Onsager's bound for Cf⁴⁹⁺

In atomic units and in the continuum, 49 electrons around a fixed charge 98 have H = Σ (pᵢ²/2 − 98/rᵢ) + Σ 1/rᵢⱼ, with 1176 pairs. Bound the lowest energy E.

Final and intermediate bounds are rounded outwards (lower ones down, upper ones up), with their coefficients rounded in the safe direction. Gaps and percentages come from the printed numbers.

1. Bare shells. The repulsion is positive and can be dropped. The levels −4802/n², with 2n² places each, fill as 2, 8, 18, 21, so E ≥ −4802·(2 + 8/4 + 18/9 + 21/16) = −280917/8 ≥ −35120.

2. Screened shells. Let v = δ/(e^(δr) − 1). Lowering the centrifugal 1/r² to v² + δv makes −98v solvable (Eckart), with levels −(98/n − nδ/2)²/2 for all ℓ < n. Once n²δ ≥ 196 a level counts as 0, which is higher. Their filled sum is at least
S = −(98 − δ/2)² − 4(49 − δ)² − 9(98/3 − 3δ/2)² − (21/2)(49/2 − 2δ)² = −280917/8 + 2401δ − 133δ²/2.
A cloud with potential Q(1/r − v) turns p²/2 − 98/r into Q/98 of the screened operator plus 1 − Q/98 of the bare one, and each is filled separately.

3. Onsager's inequality. The kernel (1 − e^(−μr))/r < 1/r is positive definite, and completing its square about a potential u(r)/r with u(0) = 0 gives Σ 1/rᵢⱼ ≥ Σ u(rᵢ)/rᵢ − ½∫(u′² + u″²/μ²)dr − 49μ/2. For u = Q(1 − rv) the integral term is Q²(δ + δ³/(5μ²))(15 − π²)/36, and (15 − π²)/36 < 1/7. The best μ/δ is near (4Q²/1715)^(1/3). Here and below, the rows show the best Q from a scan of integers, and a few others.
Q = 24, μ = 1.1δ: E ≥ (12/49)S − (37/49)·35120 − (576/7 + 576/(35·1.1²) + 49·1.1/2)δ ≥ −35120 + 465.1δ − 16.29δ², at least −31810 for δ = 14.
Q = 36, μ = 1.4δ: E ≥ (18/49)S − (31/49)·35120 − (1296/7 + 1296/(35·1.4²) + 49·1.4/2)δ ≥ −35120 + 643.6δ − 24.43δ², at least −30890 for δ = 13.
Q = 49, μ = 1.8δ: E ≥ (1/2)S − (1/2)·35120 − (2401/7 + 2401/(35·1.8²) + 49·1.8/2)δ ≥ −35120 + 792.2δ − 33.25δ², at least −30410 for δ = 12.
Q = 57, μ = 2δ: E ≥ (57/98)S − (41/98)·35120 − (3249/7 + 3249/(35·2²) + 49·2/2)δ ≥ −35120 + 860.1δ − 38.68δ², at least −30340 for δ = 11.

4. A trial state. For this bound, take the filling 1s² 2p⁶ 2s² 3d¹⁰ 3s² 3p⁶ 4f¹⁴ 4s² 4p⁵, which needn't be the atom's own. Average over determinants and drop exchange. By Newton's theorem each pair repels by at most ⟨1/r⟩ of its later member, so each subshell sees a point charge Z* and can be hydrogenic. Within a nodeless one there is a further factor 1 − C(4n, 2n)/16ⁿ, at most 5/8 for 1s, 0.73 for 2p, 0.78 for 3d and 0.81 for 4f. Some combination of hydrogenic 2p, 3p and 4p is orthogonal to the 2p and 3p already chosen, and serves as 4p with energy at most −Z*²/32; likewise for 2s, 3s, 3p and 4s.
1s²: Z* = 98 − 5/16 = 97.6875, energy −2·97.6875²/2 ≤ −9542
2p⁶: Z* = 98 − 2 − 2.5·0.73 = 94.175, energy −6·94.175²/8 ≤ −6651
2s²: Z* = 98 − 8 − 0.5 = 89.5, energy −2·89.5²/8 ≤ −2002
3d¹⁰: Z* = 98 − 10 − 4.5·0.78 = 84.49, energy −10·84.49²/18 ≤ −3965
3s²: Z* = 98 − 20 − 0.5 = 77.5, energy −2·77.5²/18 ≤ −667
3p⁶: Z* = 98 − 22 − 2.5 = 73.5, energy −6·73.5²/18 ≤ −1800
4f¹⁴: Z* = 98 − 28 − 6.5·0.81 = 64.735, energy −14·64.735²/32 ≤ −1833
4s²: Z* = 98 − 42 − 0.5 = 55.5, energy −2·55.5²/32 ≤ −192
4p⁵: Z* = 98 − 44 − 2 = 52, energy −5·52²/32 ≤ −422
The sum is −27074, and rounding up, E ≤ −27070.

Result: −30340 ≤ E ≤ −27070. Relative to the trial state's total binding, 27070, the gaps are 29.7% (no repulsion) and 12.1% (Onsager). Screening with Q = 57 closes 59.4% of the first gap.

Uncertified slack: at Q = 57 and δ = 11 the true one-particle levels are 1s² −4497, 2s² −922, 2p⁶ −916, 3s² −297, 3p⁶ −292, 3d¹⁰ −282, 4s² −117, 4p⁶ −113, 4d¹⁰ −105, 4f³ −92. They sum to about −23738, against (57/98)S − (41/98)·35120 ≈ −24435, so step 2 loses 697. A numerical mean field with exchange gives −28237, which is 1167 below the trial bound. That leaves 1406 of the gap 3270 to Onsager's step and that estimate's own error.

Second case. Onsager's bound for Rf⁵⁵⁺. 49 electrons around a fixed charge 104 have H = Σ (pᵢ²/2 − 104/rᵢ) + Σ 1/rᵢⱼ, with 1176 pairs.

1. Bare shells. The levels −5408/n², with 2n² places each, fill as 2, 8, 18, 21, so E ≥ −5408·(2 + 8/4 + 18/9 + 21/16) ≥ −39550.

2. Screened shells. Their filled sum is at least
S = −(104 − δ/2)² − 4(52 − δ)² − 9(104/3 − 3δ/2)² − (21/2)(26 − 2δ)² = −39546 + 2548δ − 133δ²/2.

3. Onsager's inequality. The kernel (1 − e^(−μr))/r < 1/r is positive definite, and completing its square about a potential u(r)/r with u(0) = 0 gives Σ 1/rᵢⱼ ≥ Σ u(rᵢ)/rᵢ − ½∫(u′² + u″²/μ²)dr − 49μ/2. The best μ/δ is near (4Q²/1715)^(1/3).
Q = 24, μ = 1.1δ: E ≥ (3/13)S − (10/13)·39550 − (576/7 + 576/(35·1.1²) + 49·1.1/2)δ ≥ −39550 + 465.1δ − 15.35δ², at least −36030 for δ = 15.
Q = 36, μ = 1.4δ: E ≥ (9/26)S − (17/26)·39550 − (1296/7 + 1296/(35·1.4²) + 49·1.4/2)δ ≥ −39550 + 643.6δ − 23.02δ², at least −35060 for δ = 14.
Q = 49, μ = 1.8δ: E ≥ (49/104)S − (55/104)·39550 − (2401/7 + 2401/(35·1.8²) + 49·1.8/2)δ ≥ −39550 + 792.2δ − 31.34δ², at least −34550 for δ = 13.
Q = 56, μ = 1.9δ: E ≥ (7/13)S − (6/13)·39550 − (3136/7 + 3136/(35·1.9²) + 49·1.9/2)δ ≥ −39550 + 852.6δ − 35.81δ², at least −34480 for δ = 12.

4. A trial state.
1s²: Z* = 104 − 5/16 = 103.6875, energy −2·103.6875²/2 ≤ −10751
2p⁶: Z* = 104 − 2 − 2.5·0.73 = 100.175, energy −6·100.175²/8 ≤ −7526
2s²: Z* = 104 − 8 − 0.5 = 95.5, energy −2·95.5²/8 ≤ −2280
3d¹⁰: Z* = 104 − 10 − 4.5·0.78 = 90.49, energy −10·90.49²/18 ≤ −4549
3s²: Z* = 104 − 20 − 0.5 = 83.5, energy −2·83.5²/18 ≤ −774
3p⁶: Z* = 104 − 22 − 2.5 = 79.5, energy −6·79.5²/18 ≤ −2106
4f¹⁴: Z* = 104 − 28 − 6.5·0.81 = 70.735, energy −14·70.735²/32 ≤ −2189
4s²: Z* = 104 − 42 − 0.5 = 61.5, energy −2·61.5²/32 ≤ −236
4p⁵: Z* = 104 − 44 − 2 = 58, energy −5·58²/32 ≤ −525
The sum is −30936, and rounding up, E ≤ −30930.

Result: −34480 ≤ E ≤ −30930. Relative to the trial state's total binding, 30930, the gaps are 27.9% (no repulsion) and 11.5% (Onsager). Screening with Q = 56 closes 58.8% of the first gap.

Uncertified slack: at Q = 56 and δ = 12 the true one-particle levels are 1s² −5082, 2s² −1055, 2p⁶ −1048, 3s² −350, 3p⁶ −344, 3d¹⁰ −332, 4s² −144, 4p⁶ −140, 4d¹⁰ −131, 4f³ −117. They sum to about −27435, against (7/13)S − (6/13)·39550 ≈ −28240, so step 2 loses 805. A numerical mean field with exchange gives −32202, which is 1272 below the trial bound. That leaves 1473 of the gap 3550 to Onsager's step and that estimate's own error.